A particle in a polyiamond of 45 triangles

·· ·· ·· ·· ·· ▲A ·· ·· ·· ·· ·· ··
·· ·· ·· ▼B ▲C ▼D ▲E ·· ▲F ▼G ·· ··
·· ·· ▼H ▲I ·· ▲J ▼K ▲L ▼M ·· ·· ··
▲N ▼O ▲P ▼Q ▲R ▼S ▲T ▼U ▲V ▼W ▲X ▼Y
▼Z ▲a ▼b ▲c ▼d ▲e ▼f ▲g ▼h ▲i ·· ··
·· ▼j ▲k ▼l ▲m ▼n ▲o ▼p ▲q ▼r ▲s ··

These equilateral triangles of side 1 are joined along their common edges. Bound the lowest eigenvalue λ₁ of the continuum −∇² with hard walls. Which corners limit the accuracy?

Bounds are rounded outwards (lower ones down, upper ones up), and the tabulated levels μ are rounded down. Gaps come from the printed bounds.

The area is 45√3/4, so Faber–Krahn gives λ₁ ≥ 0.9324. Along the three lattice directions, chord lengths ℓ are at most (6, 6, 5) in U; (6, 5, 4) in R, S and T; (5, 5, 4) in d, e, f and n. Each chord costs at least π²/ℓ², |∇ψ|² is 2/3 of the three squared derivatives' sum, and no triangle, listed or not, has a smaller Σ1/ℓ² than the first, so λ₁ ≥ (2π²/3)(1/36 + 1/36 + 1/25) ≥ 0.6287.

Crouzeix–Raviart functions are linear on each triangle and match only at edge midpoints. Their lowest level μ obeys μu = 16u − 4s, where s sums u over the other edges of an edge's two triangles. By Collatz–Wielandt, the largest s/u for any positive u on the 53 inner edges bounds μ from below:

edge | u | s | s/u ≤
AD | 4 | 4 + 8 = 12 | 3.000
BC | 2 | 4 | 2.000
CD | 4 | 4 + 2 + 8 = 14 | 3.500
DE | 8 | 4 + 4 + 21 = 29 | 3.625
EK | 21 | 8 + 31 + 37 = 76 | 3.620
FG | 3 | 9 | 3.000
FM | 9 | 3 + 28 = 31 | 3.445
HI | 10 | 36 | 3.600
IQ | 36 | 10 + 52 + 70 = 132 | 3.667
JK | 31 | 21 + 53 + 37 = 111 | 3.581
JS | 53 | 31 + 80 + 83 = 194 | 3.661
KL | 37 | 21 + 31 + 28 + 56 = 136 | 3.676
LM | 28 | 9 + 37 + 56 = 102 | 3.643
LU | 56 | 37 + 28 + 80 + 61 = 206 | 3.679
NO | 12 | 9 + 32 = 41 | 3.417
NZ | 9 | 12 + 20 = 32 | 3.556
OP | 32 | 12 + 52 + 52 = 116 | 3.625
PQ | 52 | 36 + 32 + 52 + 70 = 190 | 3.654
Pb | 52 | 32 + 52 + 43 + 64 = 191 | 3.674
QR | 70 | 36 + 52 + 80 + 88 = 256 | 3.658
RS | 80 | 53 + 70 + 88 + 83 = 294 | 3.675
Rd | 88 | 70 + 80 + 82 + 91 = 323 | 3.671
ST | 83 | 53 + 80 + 80 + 92 = 305 | 3.675
TU | 80 | 56 + 83 + 92 + 61 = 292 | 3.650
Tf | 92 | 83 + 80 + 92 + 83 = 338 | 3.674
UV | 61 | 56 + 80 + 34 + 53 = 223 | 3.656
VW | 34 | 61 + 53 + 11 = 125 | 3.677
Vh | 53 | 61 + 34 + 63 + 37 = 195 | 3.680
WX | 11 | 34 + 3 = 37 | 3.364
XY | 3 | 11 | 3.667
Za | 20 | 9 + 43 + 21 = 73 | 3.650
ab | 43 | 52 + 20 + 21 + 64 = 157 | 3.652
aj | 21 | 20 + 43 + 14 = 77 | 3.667
bc | 64 | 52 + 43 + 82 + 58 = 235 | 3.672
cd | 82 | 88 + 64 + 58 + 91 = 301 | 3.671
cl | 58 | 64 + 82 + 30 + 35 = 211 | 3.638
de | 91 | 88 + 82 + 92 + 72 = 334 | 3.671
ef | 92 | 92 + 91 + 72 + 83 = 338 | 3.674
en | 72 | 91 + 92 + 40 + 40 = 263 | 3.653
fg | 83 | 92 + 92 + 63 + 58 = 305 | 3.675
gh | 63 | 53 + 83 + 58 + 37 = 231 | 3.667
gp | 58 | 83 + 63 + 35 + 30 = 211 | 3.638
hi | 37 | 53 + 63 + 17 = 133 | 3.595
ir | 17 | 37 + 16 + 9 = 62 | 3.648
jk | 14 | 21 + 30 = 51 | 3.643
kl | 30 | 58 + 14 + 35 = 107 | 3.567
lm | 35 | 58 + 30 + 40 = 128 | 3.658
mn | 40 | 72 + 35 + 40 = 147 | 3.675
no | 40 | 72 + 40 + 35 = 147 | 3.675
op | 35 | 58 + 40 + 30 = 128 | 3.658
pq | 30 | 58 + 35 + 16 = 109 | 3.634
qr | 16 | 17 + 30 + 9 = 56 | 3.500
rs | 9 | 17 + 16 = 33 | 3.667

So μ ≥ 16 − 4×195/53 = 68/53, from Vh. Liu's bound 1/λ₁ ≤ 1/μ + (0.1893h)² allows for what such functions miss on triangles of side h. With h = 1 it gives λ₁ ≥ 1.226. From above, take a continuous piecewise linear ψ with these values on the lattice with h = 1/2, where dots lie on the wall:

                         ·
                       ·   ·
             ·   ·   ·   0   ·       ·   ·   ·
               ·   0   0   0   ·   ·   0   ·
         ·   ·   ·   ·   ·   2   ·   0   ·
           ·   1   ·   ·   4   5   2   ·
     ·   ·   ·   3   ·   8  10   7   ·   ·   ·   ·   ·
   ·   2   5   8  10  13  15  13   9   3   1   0   ·
 ·   2   6  10  14  17  19  18  14   8   ·   ·   ·
   ·   4   9  13  17  19  19  17  12   6   ·
     ·   5   9  13  15  16  15  12   8   3   ·
       ·   4   6   8   9   9   8   6   3   1   ·
         ·   ·   ·   ·   ·   ·   ·   ·   ·   ·   ·

With Σψ² = 6021 and Σψψ′ = 16230 over neighbouring pairs, λ₁ ≤ 32(18063 − 16230)/(18063 + 16230) ≤ 1.711. On finer meshes, the same two methods give:

h | edges | μ | lower | upper | gap/upper | time
1/2 | 241 | 1.4859 | 1.466 | 1.700 | 14% | 20 ms
1/4 | 1022 | 1.5406 | 1.535 | 1.624 | 5.5% | 30 ms
1/8 | 4204 | 1.5628 | 1.561 | 1.597 | 2.3% | 90 ms
1/16 | 17048 | 1.572 | 1.571 | 1.587 | 1.0% | 1.0 s (also bounding λ₂ to λ₅)

The finest mesh also proves λ₂ ≥ ρ = 2.87. For a normalized trial state u of energy Λ < ρ and a field σ with div σ = −Λu, let η² = ∫|σ − ∇u|². Lehmann–Goerisch gives 1/λ₁ ≤ 1/Λ + ρη²/(Λ²(ρ − Λ)).

degree | triangles | η² | lower | upper Λ | gap/upper | time
2 | 180 | 0.027 | 1.539 | 1.598 | 3.7% | 20 ms
4 | 180 | 0.0072 | 1.567 | 1.5835 | 1.0% | 30 ms
2 | 344, graded | 0.00352 | 1.5742 | 1.5821 | 0.50% | 20 ms
4 | 508, graded | 3.4×10⁻⁵ | 1.578990 | 1.579066 | 0.0048% | 80 ms

At a corner of angle θ, ψ grows as r to the power 180°/θ. With degree 4 and no grading, the small triangles that touch singular corners hold these shares of η²:

corner shared by | angle | exponent | share
IJQRS | 300° | 3/5 | 46.9%
LMUVW | 300° | 3/5 | 21.1%
VWXhi | 300° | 3/5 | 12.9%
HIOPQ | 300° | 3/5 | 12.5%
EFKLM | 300° | 3/5 | 4.6%
CDEJK | 300° | 3/5 | 1.6%
the other eight together | – | – | <0.1%

The rest of the mesh holds 0.4%.